10 repelling beads joined by 18 springs

Classical beads a to j move in a plane. Each of the springs ab, ac, ai, aj, bc, bf, cd, ch, de, df, dj, ef, ei, fg, gh, gi, gj, hi has the energy r²/2, and each of the 45 pairs of beads adds −ln r, r being their distance. Springs can cross. Enclose the lowest energy E₀.

Bounds are rounded outwards (lower ones down, upper ones up), the best c down, and energies in other dimensions up. Unless stated otherwise, gaps come from the printed bounds.

For any w > 0, −ln r ≥ m(w) − wr²/2 with m = (1 + ln w)/2, and equality at w = 1/r². Giving each pair a weight w leaves Σ m(w) plus a quadratic form in the positions, with the matrix Ω = L − L(w), where L is the springs' graph Laplacian and L(w) that of the weights. So Ω ⪰ 0 proves E₀ ≥ Σ m(w).

Equal weights. The degrees are 4, 3, 4, 4, 3, 4, 4, 3, 4, 3, and det(λ − L) = λ(λ − 2)²(λ − 5)(λ² − 9λ + 16)(λ² − 9λ + 19)². Its lowest nonzero root, 2, must cover the eigenvalue 10w of L(w), so w = 0.2 and E₀ ≥ −13.72.

Paths. There are 18, 27 pairs at graph distances D = 1, 2. Try w = c/D². By Cauchy–Schwarz a pair's r² is at most D times the sum of r² along a shortest path, so it loads each spring there by c/D, shared equally among such paths. The loads, divided by c, are
ai bf cd ch ei fg: 1 + 4/2 = 3
ab aj de dj gh gj: 1 + 3/2 = 2.5
ac bc df ef gi hi: 1 + 2/2 = 2
Loads up to 1 keep Ω ⪰ 0, so c ≈ 0.3333. The unrounded c gives m ≈ −0.0493, −0.7425 and E₀ ≥ −20.94. Testing Ω directly allows c = 0.5, for −11.82.

Free weights. E is convex in the Gram matrix of the beads, so its minimum in 9 dimensions is easy to find, and its unrounded distances give the best w, here rounded down.
pairs | D | r | w | m | r in 2D
ab de gh | 1 | 1.487 | 0.452 | 0.1030 | 1.70
ac df gi | 1 | 1.139 | 0.77 | 0.3693 | 0.78
ai cd fg | 1 | 1.929 | 0.268 | −0.1584 | 1.98
aj dj gj | 1 | 1.603 | 0.388 | 0.0266 | 1.16
bc ef hi | 1 | 1.296 | 0.595 | 0.2404 | 1.10
bf ch ei | 1 | 1.876 | 0.284 | −0.1294 | 2.24
ad ag dg | 2 | 1.998 | 0.25 | −0.1931 | 2.01
ae bg dh | 2 | 2.784 | 0.129 | −0.5240 | 2.97
af cg di | 2 | 2.178 | 0.21 | −0.2803 | 2.63
ah bd eg | 2 | 2.101 | 0.226 | −0.2436 | 1.48
be bh eh | 2 | 2.882 | 0.12 | −0.5601 | 3.13
bi ce fh | 2 | 2.737 | 0.133 | −0.5087 | 3.31
bj ej hj | 2 | 2.561 | 0.152 | −0.4419 | 1.81
cf ci fi | 2 | 2.080 | 0.231 | −0.2327 | 2.72
cj fj ij | 2 | 2.171 | 0.212 | −0.2756 | 1.57
Ω has the diagonal 1.057, 0.789, 1.066, 1.057, 0.789, 1.066, 1.057, 0.789, 1.066, 0.744, and exact elimination finds only the positive pivots 1.06, 0.505, 0.472, 0.546, 0.02, 0.008, 0.01, 0.005, 0.003. So E₀ ≥ −8.43. Weights of 14 digits (<0.01 s) give −8.39, and with the best of 150 descents in 2D,
−8.39 ≤ E₀ ≤ −6.13.

Relative to the spring energy, which the virial theorem fixes at 22.5, the gap is 34% with equal weights, 66% with paths, 25% with the best c and 10% with free weights. The relaxed optimum spans 5 dimensions (numerically), with Σx² = 7.39, 7.39, 3.56, 0.919, 0.919 along its principal axes. The trial has Σx² = 10.6, 10.6. Of the gap, from unrounded values, 1.1% is the quadratic form Ω, and the tangents lose 98.9%, led by the rows of ac (15.2%), ah (13.3%) and bj (12.9%). The best energies found in 1D (3.81) and in 3D (−8.07) obey the same bound.